Choosing N-representability conditions beyond P, Q and G: the valence electrons of the methyl anion with its C–H4 bond stretched to 2.60 Å

The methyl anion (CH₃⁻, SMILES [CH3-]), with its C–H4 bond stretched from 1.15 to 2.60 Å. Bond lengths in Å: C–H2, C–H3 1.15. We keep 8 electrons in 7 localized RHF/def2-SVP orbitals, and freeze the other 2. Filled in the mean field: 1 = σ(C–H2), 2 = σ(C–H3), 3 = sp(C), 4 = σ(C–H4). Empty: 5 = σ*(C–H4), 6 = σ*(C–H2), 7 = σ*(C–H3).

H = Σ h_pq E_pq + ½ Σ (pq|rs)(E_pq E_rs − δ_qr E_ps), where E_pq = a_p†a_q + b_p†b_q, and a and b annihilate up and down electrons. Our bounds are for this finite model, defined by these rounded integrals, with h_pq = h_qp, (pq|rs) = (qp|rs) = (rs|pq) and all others zero. Repulsion integrals under 15 were replaced by their mean field. All energies are in millihartree.
h11 = −3138, h22 = −3138, h33 = −2911, h44 = −1818, h55 = −2771, h66 = −2404, h77 = −2404, h12 = −172, h13 = −156, h14 = −10, h16 = −401, h17 = −40, h23 = −156, h24 = −10, h26 = −40, h27 = −401, h34 = −30, h35 = −51, h36 = −1, h37 = −1, h45 = −442, h56 = −19, h57 = −19, h67 = 52
(11|11) = 676, (11|22) = 396, (11|33) = 409, (11|44) = 216, (11|55) = 436, (11|66) = 616, (11|77) = 409, (22|22) = 676, (22|33) = 409, (22|44) = 216, (22|55) = 436, (22|66) = 409, (22|77) = 616, (33|33) = 622, (33|44) = 234, (33|55) = 488, (33|66) = 442, (33|77) = 442, (44|44) = 445, (44|55) = 302, (44|66) = 216, (44|77) = 216, (55|55) = 529, (55|66) = 449, (55|77) = 449, (66|66) = 614, (66|77) = 427, (77|77) = 614
(12|12) = 16, (13|13) = 20, (15|15) = 30, (16|16) = 152, (17|17) = 19, (23|23) = 20, (25|25) = 30, (26|26) = 19, (27|27) = 152, (35|35) = 63, (36|36) = 36, (37|37) = 36, (45|45) = 80, (56|56) = 26, (57|57) = 26, (67|67) = 22
(11|12) = 22, (11|13) = 20, (11|26) = 32, (11|27) = 88, (11|36) = 47, (11|37) = −28, (11|45) = 87, (22|12) = 22, (22|16) = 88, (22|17) = 32, (22|23) = 20, (22|36) = −28, (22|37) = 47, (22|45) = 87, (33|13) = 20, (33|16) = 106, (33|17) = −20, (33|23) = 20, (33|26) = −20, (33|27) = 106, (33|36) = −19, (33|37) = −19, (33|45) = 98, (33|67) = −38, (44|16) = 23, (44|27) = 23, (44|35) = 25, (44|45) = −83, (55|13) = 19, (55|16) = 106, (55|23) = 19, (55|27) = 106, (55|35) = 17, (55|45) = 79, (66|12) = 15, (66|26) = 23, (66|27) = 100, (66|36) = 32, (66|37) = −18, (66|45) = 90, (77|12) = 15, (77|16) = 100, (77|17) = 23, (77|36) = −18, (77|37) = 32, (77|45) = 90
(12|17) = 15, (12|26) = 15, (13|16) = 18, (13|36) = 19, (13|37) = −18, (15|35) = 22, (15|56) = 24, (16|27) = 42, (16|45) = 28, (17|67) = 18, (23|27) = 18, (23|36) = −18, (23|37) = 19, (25|35) = 22, (25|57) = 24, (26|67) = 18, (27|45) = 28, (34|35) = 22, (35|56) = 16, (35|57) = 16, (36|37) = −23

How cheaply can we bound the energy E of the lowest singlet to within 2? The variational 2-RDM (two-electron reduced density matrix) lower bound, or bootstrap, is a semidefinite program. Its unknowns are the one- and two-body moments (expectation values), and it minimizes ⟨H⟩ under conditions that the true state meets. The moments that it finds, the minimizer, need not be those of any state. They can be taken real, and averaged over spin rotations. We start with the sum rules ⟨N⟩ = 8, ⟨E_pq N⟩ = 8⟨E_pq⟩ and ⟨S²⟩ = 0, and with ⟨O†O⟩ ≥ 0 for every O that removes two electrons (the P condition), adds two (Q) or moves one (G). At each step we try further conditions, going on to larger ones, up to a limit, if none gains much. We shortlist them by their results, and from that list keep the cheapest that meets the target, or else the cheapest that gains at least three quarters as much as the best.

For orbital 1, say, α1 = a1†a1, β1 = b1†b1, α1′ = 1 − α1, n1 = E11, m1 = 2 − n1, S1 is its spin, and z1, s1 and d1 project on zero, single and double occupation. A configuration lists the number of electrons in each orbital. The upper bound comes from a truncated configuration-interaction (CI) trial state, here multireference CISD (up to two electrons moved from 2222000, 2221100 or 2220200), at −12244.87. Its main configurations, with their weights rounded down, are 2222000 91.1%, 2221100 2.5%, 2220200 2.5%, 2202200 0.87%, 0222020 0.79%, 2022002 0.79%. We build several such states with the help of full CI, which is affordable here, and pick one with a small error. Full CI also guides the search, by showing how much is left to gain. Numbers are computed in floating point unless they are called proved. Proved bounds are rounded outwards. Unproved energies and gains can be off by 1 in their last digit, as we round them so that they add up. Working uses the printed numbers, an expectation value given without working uses the unrounded moments, and a 0 may be a small number rounded.

Step 1. P, Q and G give −12257.52, which leaves a gap of 12.65. We show a few of the moments, rounded, in units of 10⁻⁴. We mostly pick ones that differ a lot from the trial state's, or that a test below depends on.
moment | meaning | trial state | minimizer
m3 | holes in sp(C) | 243 | 448
n5 | electrons in σ*(C–H4) | 1068 | 1413
m1m3 | holes in σ(C–H2) times holes in sp(C) | 6 | 271
m1n6 | holes in σ(C–H2) times electrons in σ*(C–H2) | 374 | 580
m2n7 | holes in σ(C–H3) times electrons in σ*(C–H3) | 374 | 580
n6n7 | electrons in σ*(C–H2) times electrons in σ*(C–H3) | 19 | 232
E61² | a pair from σ(C–H2) to σ*(C–H2) | −1787 | −2151
Against the trial state, the minimizer changes the terms of H that move no electrons by +21.2. Among the others, it saves most on moving a pair from σ(C–H2) to σ*(C–H2) (−5.5), then a pair from σ(C–H3) to σ*(C–H3) (−5.5), then two electrons from sp(C) to σ*(C–H2) and σ*(C–H3) (−2.9).
With K = n5 + n6 + n7 electrons excited, ⟨K(K − 1)⟩/⟨K⟩ would be 1 for double excitations alone. It is 0.88 in the trial state and 1.60 in the minimizer, whose excitations come in larger bunches.

Erdahl's T1 condition is ⟨O†O + OO†⟩ ≥ 0 for any sum O of products of three annihilators. The three-body terms cancel. T2 is like T1, but for products of a creator followed by two annihilators. The negative eigenvalues of the whole T1 matrix, over spin orbitals, add up to −2608 in those units, with most weight on products of the orbitals 136 (7%), 237 (7%), 156 (6%) and 257 (6%). Those of T2 add up to −15228, led by 5†16 (3%), 5†27 (3%), 3†16 (3%) and 3†27 (3%).

To find the numbered tests, we scan thousands of simple inequalities at the minimizer, and pick a few that it breaks, favouring short ones with a large estimated gain.

T2′ extends T2 by letting each of its two squares add its own single annihilators, on any of the same orbitals, to O.
(1) This tests the amplitude for moving an electron from σ*(C–H2) to σ*(C–H3) with the T2′ operators u = E67a2, v = E12a2 and w = m3a2, writing (u,v) for ⟨u†v + vu†⟩.
(u,u) = ⟨n7 + ½ m2n6 − ½ m2n7 − ½ n6n7 − 2 S6·S7⟩ = 320 + ½(195) − ½(580) − ½(232) − 2(−3) = 17.5
(v,v) = ⟨½ m1 + z2 − ½ m1m2⟩ = ½(312) + 136 − ½(151) = 216.5
(w,w) = ⟨m3 + 2 z3⟩ = 448 + 2(170) = 788
(u,v) = ⟨½ E12E76⟩ = ½(−111) = −55.5
(u,w) = ⟨E76m3⟩ = −223
(v,w) = ⟨½ E21m3⟩ = ½(−18) = −9
For O = 4u + v + w, (O,O) = 16(17.5) + 216.5 + 788 + 8(−55.5) + 8(−223) + 2(−9) = −961.5, which is impossible. The trial state gives 871. Mixing in 961.5/1832.5 ≈ 52% of the trial state would repair it, so alone it can close at most that much of the gap.

(2) This tests the amplitude for moving two electrons from sp(C) to σ*(C–H2) and σ*(C–H3) with the T2 operators u = b3†a1a6, v = b1†a3a6 and w = b7†a1a3.
(u,u) = ⟨α1β3′α6 + α1′β3α6′⟩ = ⟨½ m1 − ¼ m1m3 − ¼ m1n6 + ¼ m3n6 + ⅓ S1·S3 + ⅓ S1·S6 + ⅓ S3·S6⟩ = ½(312) − ¼(271) − ¼(580) + ¼(294) + ⅓(−4) + ⅓(−24) + ⅓(4) = 8.75
(v,v) = ⟨β1′α3α6 + β1α3′α6′⟩ = ⟨½ m3 − ¼ m1m3 + ¼ m1n6 − ¼ m3n6 + ⅓ S1·S3 + ⅓ S1·S6 + ⅓ S3·S6⟩ = ½(448) − ¼(271) + ¼(580) − ¼(294) + ⅓(−4) + ⅓(−24) + ⅓(4) ≈ 220
(w,w) = ⟨α1α3β7′ + α1′α3′β7⟩ = ⟨1 − ½ m1 − ½ m3 − ½ n7 + ¼ m1m3 + ¼ m1n7 + ¼ m3n7 + ⅓ S1·S3 + ⅓ S1·S7 + ⅓ S3·S7⟩ = 10000 − ½(312) − ½(448) − ½(320) + ¼(271) + ¼(195) + ¼(294) + ⅓(−4) + ⅓(−1) + ⅓(4) ≈ 9650
(u,v) = ⟨−a3†b3†b1a1⟩ = ⟨−½ E31²⟩ = −½(151) = −75.5
(u,w) = ⟨−a6†b7†b3a3⟩ = ⟨−½ E63E73⟩ = −½(1003) = −501.5
(v,w) = ⟨a6†b7†b1a1⟩ = ⟨½ E61E71⟩ = ½(−114) = −57
For O = 18u + 5v + w, (O,O) = 324(8.75) + 25(220) + 9650 + 180(−75.5) + 36(−501.5) + 10(−57) = −14229, which is impossible. The trial state gives 5197. So alone it can close at most 14229/19426 ≈ 73% of the gap.

Braces limit O to some orbitals. Three sets in braces give the orbitals for each of O's three factors. We can ask that a few orbitals have a positive reduced density matrix, with only the electron numbers and spins that the other orbitals can complete. Its higher moments are new unknowns, shared with any other condition on those orbitals.
A condition's cost is its number of Lagrange multipliers: one for an equation or inequality, and r(r + 1)/2 for each spin block with r rows, which makes 3724 for P, Q and G. Its least eigenvalue is that of its matrix at the current minimizer, in the moments' units, with a row for each distinct product of operators. Its gain is the rise in the bound when we add it and solve again. A density matrix has a row for each allowed state. Higher moments are chosen to make the least eigenvalue as large as possible, even where kept conditions share them.
To search for good orbitals for a type of condition, we estimate the gains of many choices, solve with up to three of the most promising, and list the best. Other candidates may just take the orbitals of a numbered test. In all we solve with 27 conditions, and list 11.
condition | cost | least eigenvalue | gain
(2) alone | 1 | – | 0.59
(1) alone | 1 | – | 0.15
(1) with any coefficients | 6 | −54 | 0.16
T1 on {2,3,7} | 37 | −25 | 0.51
T2 on {6,7} | 39 | −0.23 | 0.00
T2 on {7}†{2,3}{6,7} | 46 | −21 | 0.16
T2′ on {6,7} | 81 | −0.23 | 0.00
density matrix of {2,3,7} | 105 | −3.8 | 1.26
T2′ on {1,3,6}†{6}{1,3} | 192 | −25 | 0.41
T1 on {2,3,6,7} | 220 | −52 | 1.44
T2 on {1,2,3,6}†{2,3}{2,7} | 484 | −55 | 1.93
We keep T2 on {1,2,3,6}†{2,3}{2,7}, and the gap falls to 10.72.

Step 2.
moment | meaning | trial state | minimizer
m3 | holes in sp(C) | 243 | 460
n5 | electrons in σ*(C–H4) | 1068 | 1432
m1m3 | holes in σ(C–H2) times holes in sp(C) | 6 | 257
m3n7 | holes in sp(C) times electrons in σ*(C–H3) | 45 | 307
E61² | a pair from σ(C–H2) to σ*(C–H2) | −1787 | −2097
⟨K(K − 1)⟩/⟨K⟩ is 1.49, against 0.88 in the trial state.

The negative eigenvalues of T1 add up to −2043, led by 156 (11%), 237 (11%), 167 (6%) and 136 (5%). Those of T2 add up to −11776, led by 3†16 (4%), 5†27 (3%), 5†16 (2%) and 4†16 (2%).

(3) An odd number of electrons in σ(C–H3), sp(C) and σ*(C–H3) leaves a net spin. With Y = m2 + m3 − n7 − 1 and T = S2 + S3 + S7, Y + 2Tz is odd, so its square is at least 1, and averaging over rotations gives 3Y² + 4T² ≥ 3.
⟨Y²⟩ = ⟨1 − m2 − m3 + 3 n7 + 2 z2 + 2 z3 + 2 d7 + 2 m2m3 − 2 m2n7 − 2 m3n7⟩ = 10000 − 312 − 460 + 3(306) + 2(121) + 2(176) + 2(133) + 2(198) − 2(524) − 2(307) = 9740
⟨T²⟩ = ⟨¾ s2 + ¾ s3 + ¾ s7 + 2 S2·S3 + 2 S2·S7 + 2 S3·S7⟩ = ¾(69) + ¾(107) + ¾(40) + 2(−2) + 2(−27) + 2(−1) = 102
⟨3Y² + 4T² − 3⟩ = 3(9740) + 4(102) − 30000 = −372, which is impossible. The trial state gives 34.

(4) This tests the amplitude for moving a pair from σ(C–H2) to sp(C) with the T2 operators u = a3†a1a6, v = b1†b3a6 and w = b7†a1b3.
(u,u) = ⟨α1α3′α6 + α1′α3α6′⟩ = ⟨½ m1 − ¼ m1m3 − ¼ m1n6 + ¼ m3n6 − ⅓ S1·S3 + ⅓ S1·S6 − ⅓ S3·S6⟩ = −5, which is already impossible
(v,v) = ⟨β1′β3α6 + β1β3′α6′⟩ = ⟨½ m3 − ¼ m1m3 + ¼ m1n6 − ¼ m3n6 − ⅓ S1·S3 + ⅓ S1·S6 − ⅓ S3·S6⟩ = 239
(w,w) = ⟨α1β3β7′ + α1′β3′β7⟩ = ⟨1 − ½ m1 − ½ m3 − ½ n7 + ¼ m1m3 + ¼ m1n7 + ¼ m3n7 − ⅓ S1·S3 + ⅓ S1·S7 − ⅓ S3·S7⟩ = 9644
(u,v) = ⟨a3†b3†b1a1⟩ = ⟨½ E31²⟩ = 78
(u,w) = ⟨a6†b7†b3a3⟩ = ⟨½ E63E73⟩ = 424
(v,w) = ⟨a6†b7†b1a1⟩ = ⟨½ E61E71⟩ = −28
For O = 20u − 6v − w, (O,O) = 400(−5) + 36(239) + 9644 − 240(78) − 40(424) + 12(−28) = −19768, which is impossible. The trial state gives 6754. So alone it can close at most 19768/26522 ≈ 75% of the gap.

Doublet or quartet limits O to that spin.
We solve with 27 conditions, and list 12. From a long list like this one we also drop some at random, but never the best of all.
condition | cost | least eigenvalue | gain
(3) alone | 1 | – | 0.23
(4) alone | 1 | – | 0.65
T2 on {2,7} | 39 | −0.58 | 0.00
T2 on {1,3}†{6}{1,2,3} | 99 | −34 | 0.62
density matrix of {2,3,7} | 105 | −1.6 | 0.48
T1 on {2,3,6,7} | 220 | −39 | 0.80
T2 on {1,3,7}†{1,3}{3,6} | 276 | −52 | 1.20
quartet T2 on {1,3,6,7} | 300 | −52 | 1.49
density matrices of {1,3,5}, {1,3,6}, {1,6,7} and {3,6,7} | 420 | −5.0 | 1.97
T2′ on {1,3,7}†{1,3}{3,6} | 480 | −53 | 1.37
T1 on {1,2,3,6,7} | 875 | −64 | 3.26
quartet T2 on {1,2,3,6,7} | 1275 | −66 | 3.36
We keep T1 on {1,2,3,6,7}, and the gap falls to 7.46.

Step 3.
moment | meaning | trial state | minimizer
m3 | holes in sp(C) | 243 | 438
n5 | electrons in σ*(C–H4) | 1068 | 1407
m1m3 | holes in σ(C–H2) times holes in sp(C) | 6 | 228
E31 | an electron from σ(C–H2) to sp(C) | 9 | 62
E61² | a pair from σ(C–H2) to σ*(C–H2) | −1787 | −2038
⟨K(K − 1)⟩/⟨K⟩ is 1.43, against 0.88 in the trial state.

The negative eigenvalues of T1 add up to −1388, led by 156 (9%), 237 (7%), 146 (6%) and 356 (6%). Those of T2 add up to −7954, led by 5†27 (3%), 5†16 (3%), 3†16 (2%) and 4†16 (2%).

(5) This tests the amplitude for moving a pair from σ(C–H2) to sp(C) with the T2 operators u = b3†a1a6, v = b1†a1a6, w = b1†a3a6 and x = b3†a3a6.
(u,u) = ⟨α1β3′α6 + α1′β3α6′⟩ = ⟨½ m1 − ¼ m1m3 − ¼ m1n6 + ¼ m3n6 + ⅓ S1·S3 + ⅓ S1·S6 + ⅓ S3·S6⟩ = 12
(v,v) = ⟨α1β1′α6 + α1′β1α6′⟩ = ⟨½ m1 − z1 + ⅔ S1·S6⟩ = 7
(w,w) = ⟨β1′α3α6 + β1α3′α6′⟩ = ⟨½ m3 − ¼ m1m3 + ¼ m1n6 − ¼ m3n6 + ⅓ S1·S3 + ⅓ S1·S6 + ⅓ S3·S6⟩ = 210
(x,x) = ⟨α3β3′α6 + α3′β3α6′⟩ = ⟨½ m3 − z3 + ⅔ S3·S6⟩ = 52
(u,v) = ⟨b3†b1α1′ − b3†b1α6⟩ = ⟨½ E31m1 − ⅓ E31n6 − ⅙ E61E36⟩ = −7
(u,w) = ⟨−a3†b3†b1a1⟩ = ⟨−½ E31²⟩ = −50
(u,x) = ⟨−a3†a1 + a3†a1β3′ + a3†a1α6⟩ = ⟨−½ E31 + ½ m3E31 + ⅙ E31n6 − ⅙ E61E36⟩ = −15
(v,w) = ⟨−a3†a1 + a3†a1β1′ + a3†a1α6⟩ = ⟨−½ E31 + ½ E31m1 + ⅙ E31n6 − ⅙ E61E36⟩ = −3
(v,x) = ⟨−a1†b3†b1a3⟩ = ⟨⅔ S1·S3⟩ = −6
(w,x) = ⟨b3†b1α3′ − b3†b1α6⟩ = ⟨½ m3E31 − ⅓ E31n6 − ⅙ E61E36⟩ = −18
For O = 3u + 2v + w + x, (O,O) = 9(12) + 4(7) + 210 + 52 + 12(−7) + 6(−50) + 6(−15) + 4(−3) + 4(−6) + 2(−18) = −148, which is impossible. The trial state gives 100.

A triangle inequality says that the probabilities of an occupation pattern on three spin orbitals and of its opposite have a nonnegative sum.
We solve with 15 conditions, and list 7.
condition | cost | least eigenvalue | gain
(5) for every choice of orbitals | 210 | – | 0.11
T2 on {1,3,6} | 423 | −13 | 0.17
all triangle inequalities | 728 | −1.0 | 0.00
T1 on {1,3,4,5,6} | 875 | −33 | 0.42
density matrix of {1,3,6,7} | 902 | −0.90 | 1.23
T2′ on {1,3,4,5,7}†{1,6}{3,6} | 1248 | −26 | 0.56
quartet T2 on {1,2,3,6,7} | 1275 | −30 | 1.35
We keep the density matrix of {1,3,6,7}, and the gap falls to 6.23.

Step 4.
moment | meaning | trial state | minimizer
n5 | electrons in σ*(C–H4) | 1068 | 1375
m2m3 | holes in σ(C–H3) times holes in sp(C) | 6 | 233
m2n5 | holes in σ(C–H3) times electrons in σ*(C–H4) | 63 | 334
E61² | a pair from σ(C–H2) to σ*(C–H2) | −1787 | −1968
E72² | a pair from σ(C–H3) to σ*(C–H3) | −1787 | −1991
Against the trial state, the minimizer changes the terms of H that move no electrons by +17.4. Among the others, it saves most on moving a pair from σ(C–H3) to σ*(C–H3) (−3.1), then a pair from σ(C–H2) to σ*(C–H2) (−2.7), then an electron from σ(C–H4) to σ*(C–H4) (−2.2).
⟨K(K − 1)⟩/⟨K⟩ is 1.33, against 0.88 in the trial state.

The negative eigenvalues of T1 add up to −1145, led by 247 (7%), 257 (7%), 156 (7%) and 146 (6%). Those of T2 add up to −6650, led by 5†27 (3%), 5†16 (3%), 7†57 (2%) and 4†16 (2%).

We solve with 27 conditions, and list 11.
condition | cost | least eigenvalue | gain
density matrix of {2,5,7} | 105 | −1.7 | 0.21
T1 on {2,3,5,7} | 220 | −20 | 0.08
quartet T2 on {2,5,6,7} | 300 | −22 | 0.14
T2 on {3,4,5} | 423 | −9.1 | 0.02
density matrix of {2,3,5,7} | 902 | −1.4 | 0.98
T2′ on {1,3,5,6,7}†{2,5}{5,7} | 1248 | −28 | 0.25
T1 on {1,2,3,5,6,7} | 2695 | −32 | 0.82
quartet T2 on {2,3,4,5,7}†{2,4,5,6,7}{3,4,5,6,7} | 2850 | −39 | 0.91
quartet T2 on {2,3,4,5,6}†{1,3,4,5,6,7}{2,3,4,5,6,7} | 5565 | −40 | 2.13
all of T1 | 6958 | −52 | 1.78
T2′ on {2,3,5,6,7}†{3,5,7}{2,3,4,5} | 7363 | −45 | 0.82
We keep quartet T2 on {2,3,4,5,6}†{1,3,4,5,6,7}{2,3,4,5,6,7}, and the gap falls to 4.10.

Step 5.
moment | meaning | trial state | minimizer
m3 | holes in sp(C) | 243 | 347
n5 | electrons in σ*(C–H4) | 1068 | 1264
m2n5 | holes in σ(C–H3) times electrons in σ*(C–H4) | 63 | 216
E61² | a pair from σ(C–H2) to σ*(C–H2) | −1787 | −1920
E72² | a pair from σ(C–H3) to σ*(C–H3) | −1787 | −1931
⟨K(K − 1)⟩/⟨K⟩ is 1.18, against 0.88 in the trial state.

The negative eigenvalues of T1 add up to −293, led by 156 (14%), 167 (10%), 355 (8%) and 247 (8%). Those of T2 add up to −1426, led by 5†16 (4%), 7†27 (4%), 4†16 (3%) and 7†57 (3%).

We solve with 11 conditions, and list 7.
condition | cost | least eigenvalue | gain
all triangle inequalities | 728 | 1.6 | 0.00
density matrix of {1,2,6,7} | 902 | −0.31 | 0.42
T2 on {1,2,3,7} | 2380 | −6.6 | 0.05
all of T1 | 6958 | −23 | 0.56
T2 on {1,2,3,6,7}†{1,3,6,7}{2,3,6,7} | 7945 | −8.7 | 0.31
T2 on {1,2,3,6,7} | 9150 | −12 | 0.39
T2′ on {1,2,3,4,6,7}†{4,5,6,7}{2,4,5,6,7} | 14391 | −17 | 1.03
We keep T2′ on {1,2,3,4,6,7}†{4,5,6,7}{2,4,5,6,7}, and the gap falls to 3.07.

Step 6.
moment | meaning | trial state | minimizer
m3 | holes in sp(C) | 243 | 333
n5 | electrons in σ*(C–H4) | 1068 | 1231
m3n5 | holes in sp(C) times electrons in σ*(C–H4) | 400 | 572
E61² | a pair from σ(C–H2) to σ*(C–H2) | −1787 | −1904
E72² | a pair from σ(C–H3) to σ*(C–H3) | −1787 | −1893
⟨K(K − 1)⟩/⟨K⟩ is 1.05, against 0.88 in the trial state.

The negative eigenvalues of T1 add up to −156, led by 156 (12%), 357 (8%), 167 (7%) and 237 (7%). Those of T2 add up to −746, led by 5†16 (4%), 3†16 (4%), 5†27 (3%) and 7†27 (3%).

We solve with 9 conditions, and list 7.
condition | cost | least eigenvalue | gain
all triangle inequalities | 728 | 1.8 | 0.00
density matrix of {2,3,6,7} | 902 | −0.11 | 0.22
T2 on {1,2,3,6,7}†{1,3,7}{2,3,6} | 4475 | −3.3 | 0.07
all of T1 | 6958 | −12 | 0.30
T2 on {1,2,3,6,7} | 9150 | −6.2 | 0.14
T2′ on {1,2,3,5,6,7}†{1,3,6,7}{2,3,5,6} | 19371 | −9.9 | 0.29
T2′ on {1,2,3,4,5,6,7}†{3,5,6,7}{1,2,3,4,5,7} | 49329 | −27 | 0.75
We keep T2′ on {1,2,3,4,5,6,7}†{3,5,6,7}{1,2,3,4,5,7}, and the gap falls to 2.32.

We stop here, as the conditions have grown too costly.

These six additions cost 71546, and fall short of the target. Leaving out each addition in turn would lose 0.00, 0.01, 0.08, 0.00, 0.09 and 0.75. For comparison, P, Q and G would leave 5.39 with all of T1 at a cost of 6958, or 1.61 with all of T2′ at a cost of 74781.

For the conditions that we kept, the Lagrange multipliers write H as a constant plus terms with nonnegative expectation values (a sum-of-squares certificate, too long to print). Rounding them and the trial state, checking in exact arithmetic and rounding the result outwards proves −12247.20 ≤ E ≤ −12244.87.
Evaluating the certificate in the trial state shows where the remaining gap is, rounded so as to add up: 0.24 in P, 0.27 in Q, 0.82 in G, 0.04 in T1 on {1,2,3,6,7}, 0.08 in the density matrix of {1,3,6,7}, 0.26 in T2′ on {1,2,3,4,6,7}†{4,5,6,7}{2,4,5,6,7} and 0.61 in T2′ on {1,2,3,4,5,6,7}†{3,5,6,7}{1,2,3,4,5,7}. The other conditions have under 0.01 each. Full CI gives −12246.26, so 1.39 of the gap is the trial state's own error.